Where Temple's bound loses for ¹Σ⁺, ³Σ⁺ and ³Π in BeLiH⁶⁺ (line, R = 1 bohr)

Two electrons move in the continuum around fixed nuclei: Li, Be and H lie on a line in that order, with spacing R, where R = 1. In atomic units Ĥ = h₁ + h₂ + 1/r₁₂, with h = −∇²/2 − 3/r_Li − 4/r_Be − 1/r_H. Energies omit the nuclear repulsion, 4/1 + 12/1 + 3/2 = 17.5. The point group is C∞v, of whose rotations about the z axis only multiples of 45° are used to sort the states. In each of the sectors ¹Σ⁺ (totally symmetric), ³Σ⁺ and ³Π (transforming like x), the levels are E₀ ≤ E₁ ≤ …, with each multiplet counted once. How is a trial function's residual spread over kinetic energy, and what does weighting it gain?

Bounds are rounded outwards (lower ones and ρ down, upper ones up), and gaps and percentages come from the printed numbers. Gaps, w and w·m are rounded up, and shares of ‖r‖² down.

Certified lower bounds on the levels of h include −12.102 (1σ), −8.636 (2σ), −5.229 (1π), −5.062 (3σ), −4.069 (4σ), −3.469 (2π) and −2.713 (3π). Their sums bound the levels of Ĥ, as the repulsion is positive. Bazley's projection, 1/r₁₂ ≥ (Q r₁₂ Q)⁻¹ with Q spanned by the pairs of 39 orbitals, restores part of it:

sector | some low configurations without repulsion | Bazley's E₀ ≥ | Bazley's E₁ ≥
¹Σ⁺ | (1σ)² −24.204, 1σ 2σ −20.738, (2σ)² −17.272 | −22.169 | −19.419
³Σ⁺ | 1σ 2σ −20.738, 1σ 3σ −17.164, 1σ 4σ −16.171 | −19.744 | −16.246
³Π | 1σ 1π −17.331, 1σ 2π −15.571, 1σ 3π −14.815 | −16.334 | −14.842

For a normalized ψ of K symmetrized correlated Gaussians, λ = ⟨Ĥ⟩ is an upper bound and r = (Ĥ − λ)ψ is the residual. If λ < ρ ≤ E₁, then (Ĥ − E₀)(Ĥ − ρ) ≥ 0, which gives Temple's E₀ ≥ λ − ‖r‖²/(ρ − λ). Even with half its kinetic energy, h is certified to stay above −22. So with T the electrons' kinetic energy and any s > 0, Ĥ + c ≥ (T + s)/2 for c = 44 + s/2. Dividing the product by Ĥ + c discounts the residual's short wavelengths, and gives the weighted bound E₀ ≥ λ − μ(ρ + c)/(ρ − λ) for a certified μ ≥ 2⟨r|(T + s)⁻¹|r⟩. Both norms are rounded up far enough to cover the rounding of λ.

Both norms come from m(t) = ⟨r|exp(−tT)|r⟩, in which kinetic energies above about 1/t are damped: ‖r‖² = m(0), and μ must be at least 2∫exp(−st)m(t)dt over t > 0. That integrand is convex, so trapezoids overestimate it, and any μ ≥ Σ w·m will do. The weight w is exp(−st) times the lengths of the intervals beside t, with 2/s for the unbounded one. Each sector's first table has m for several bases, and that sum for the largest, all rounded up. Its second compares some smaller bases' gaps with their error, estimated by the height δ of their λ above the best one.

¹Σ⁺ has ρ = −19.419, s = 10 and c = 49:

t | m, K = 16 | m, K = 64 | m, K = 256 | w | w·m
0 | 37.5 | 6.43 | 1.16 | 2.00×10⁻⁷ | 2.32×10⁻⁷
2×10⁻⁷ | not computed | not computed | 0.136 | 1.00×10⁻⁶ | 1.36×10⁻⁷
1×10⁻⁶ | not computed | not computed | 0.0358 | 4.80×10⁻⁶ | 1.72×10⁻⁷
5×10⁻⁶ | not computed | 1.17 | 0.0109 | 1.90×10⁻⁵ | 2.08×10⁻⁷
2×10⁻⁵ | not computed | 0.481 | 0.00362 | 9.50×10⁻⁵ | 3.44×10⁻⁷
0.0001 | 9.52 | 0.159 | 0.00104 | 0.000480 | 5.00×10⁻⁷
0.0005 | 2.63 | 0.0496 | 0.000301 | 0.00190 | 5.72×10⁻⁷
0.002 | 0.815 | 0.0166 | 9.49×10⁻⁵ | 0.00932 | 8.85×10⁻⁷
0.01 | 0.197 | 0.00354 | 2.11×10⁻⁵ | 0.0435 | 9.18×10⁻⁷
0.05 | 0.0391 | 0.000393 | 2.39×10⁻⁶ | 0.116 | 2.78×10⁻⁷
0.2 | 0.00484 | 4.77×10⁻⁵ | 2.13×10⁻⁷ | 0.0474 | 1.01×10⁻⁸

The sum is at most 4.26×10⁻⁶. With μ = 4.26×10⁻⁶ and λ = −21.9997004 the gap is 4.26×10⁻⁶·29.581/2.5807004 ≤ 0.0000489, against Temple's 1.16/2.5807004 ≤ 0.450. So E₀ ∈ [−21.9997493, −21.9997004].

K | λ | δ | ‖r‖² | μ | Temple gap/δ | weighted gap/δ
4 | −21.743 | 0.257 | 84.0 | 0.403 | 141 | 20
8 | −21.933 | 0.0667 | 55.7 | 0.132 | 332 | 23
16 | −21.984 | 0.0157 | 37.5 | 0.0343 | 931 | 25
32 | −21.9974 | 0.00230 | 15.9 | 0.00537 | 2681 | 27
64 | −21.99945 | 0.000250 | 6.43 | 0.000627 | 9967 | 29

³Σ⁺ has ρ = −16.246, s = 10 and c = 49:

t | m, K = 16 | m, K = 64 | m, K = 256 | w | w·m
0 | 33.7 | 5.79 | 0.914 | 2.00×10⁻⁷ | 1.83×10⁻⁷
2×10⁻⁷ | not computed | not computed | 0.0914 | 1.00×10⁻⁶ | 9.14×10⁻⁸
1×10⁻⁶ | not computed | not computed | 0.0234 | 4.80×10⁻⁶ | 1.13×10⁻⁷
5×10⁻⁶ | not computed | 0.991 | 0.00830 | 1.90×10⁻⁵ | 1.58×10⁻⁷
2×10⁻⁵ | not computed | 0.311 | 0.00330 | 9.50×10⁻⁵ | 3.14×10⁻⁷
0.0001 | 9.83 | 0.105 | 0.00110 | 0.000480 | 5.28×10⁻⁷
0.0005 | 2.86 | 0.0358 | 0.000389 | 0.00190 | 7.40×10⁻⁷
0.002 | 0.802 | 0.0132 | 0.000146 | 0.00932 | 1.37×10⁻⁶
0.01 | 0.186 | 0.00348 | 3.05×10⁻⁵ | 0.0435 | 1.33×10⁻⁶
0.05 | 0.0293 | 0.000417 | 2.81×10⁻⁶ | 0.116 | 3.26×10⁻⁷
0.2 | 0.00249 | 3.78×10⁻⁵ | 2.11×10⁻⁷ | 0.0474 | 1.01×10⁻⁸

The sum is at most 5.17×10⁻⁶. With μ = 5.17×10⁻⁶ and λ = −19.7251618 the gap is 5.17×10⁻⁶·32.754/3.4791618 ≤ 0.0000487, against Temple's 0.914/3.4791618 ≤ 0.263. So E₀ ∈ [−19.7252105, −19.7251618].

K | λ | δ | ‖r‖² | μ | Temple gap/δ | weighted gap/δ
4 | −19.491 | 0.234 | 78.2 | 0.407 | 103 | 18
8 | −19.658 | 0.0672 | 51.7 | 0.122 | 225 | 17
16 | −19.709 | 0.0162 | 33.7 | 0.0327 | 601 | 19
32 | −19.7231 | 0.00206 | 12.8 | 0.00460 | 1787 | 21
64 | −19.72494 | 0.000222 | 5.79 | 0.000520 | 7497 | 22

³Π has ρ = −14.842, s = 10 and c = 49 (its Gaussians also reach ³Φ, which Bazley's bound puts above −13.549):

t | m, K = 16 | m, K = 64 | m, K = 256 | w | w·m
0 | 17.3 | 4.07 | 0.831 | 5.00×10⁻⁶ | 4.16×10⁻⁶
5×10⁻⁶ | not computed | not computed | 0.0226 | 2.00×10⁻⁵ | 4.52×10⁻⁷
2×10⁻⁵ | not computed | 0.346 | 0.00985 | 9.50×10⁻⁵ | 9.36×10⁻⁷
0.0001 | 3.19 | 0.136 | 0.00397 | 0.000480 | 1.91×10⁻⁶
0.0005 | 1.20 | 0.0438 | 0.00177 | 0.00190 | 3.37×10⁻⁶
0.002 | 0.479 | 0.0196 | 0.000843 | 0.00932 | 7.86×10⁻⁶
0.01 | 0.158 | 0.00578 | 0.000264 | 0.0435 | 1.15×10⁻⁵
0.05 | 0.0422 | 0.000883 | 4.07×10⁻⁵ | 0.116 | 4.73×10⁻⁶
0.2 | 0.00588 | 9.74×10⁻⁵ | 3.87×10⁻⁶ | 0.0474 | 1.84×10⁻⁷

The sum is at most 3.52×10⁻⁵. With μ = 3.52×10⁻⁵ and λ = −16.309947 the gap is 3.52×10⁻⁵·34.158/1.467947 ≤ 0.000820, against Temple's 0.831/1.467947 ≤ 0.567. So E₀ ∈ [−16.310767, −16.309947].

K | λ | δ | ‖r‖² | μ | Temple gap/δ | weighted gap/δ
2 | −15.876 | 0.434 | 70.6 | 0.596 | 157 | 45
4 | −16.119 | 0.191 | 48.6 | 0.227 | 199 | 32
8 | −16.258 | 0.0519 | 33.4 | 0.0833 | 454 | 39
16 | −16.297 | 0.0129 | 17.3 | 0.0221 | 922 | 40
32 | −16.3081 | 0.00185 | 10.2 | 0.00406 | 3761 | 51

At most 2.72 m(t) of ‖r‖² can lie at kinetic energies T < 1/t, so the rest lies higher. That share is shown for the largest basis, using a lower bound on its ‖r‖². The table also gives the factors by which the error and the two norms fall as K grows, and the enclosure's width relative to the ionization energy (the ion's ground energy, from a separate trial function, less this level's upper bound: −12.099 + 21.999 = 9.900 for ¹Σ⁺, −12.099 + 19.725 = 7.626 for ³Σ⁺, −12.099 + 16.309 = 4.210 for ³Π).

sector | share of ‖r‖² | K | δ falls by | μ by | ‖r‖² by | width | seconds for the largest basis
¹Σ⁺ | 1 − 2.72·0.0358/1.15 ≥ 91% at T > 1000000 | 16 → 64 | 63 | 55 | 5.8 | 0.00049% | 46
³Σ⁺ | 1 − 2.72·0.0914/0.912 ≥ 72% at T > 5000000 | 16 → 64 | 73 | 63 | 5.8 | 0.00064% | 41
³Π | 1 − 2.72·0.0226/0.826 ≥ 92% at T > 200000 | 8 → 32 | 28 | 21 | 3.3 | 0.019% | 58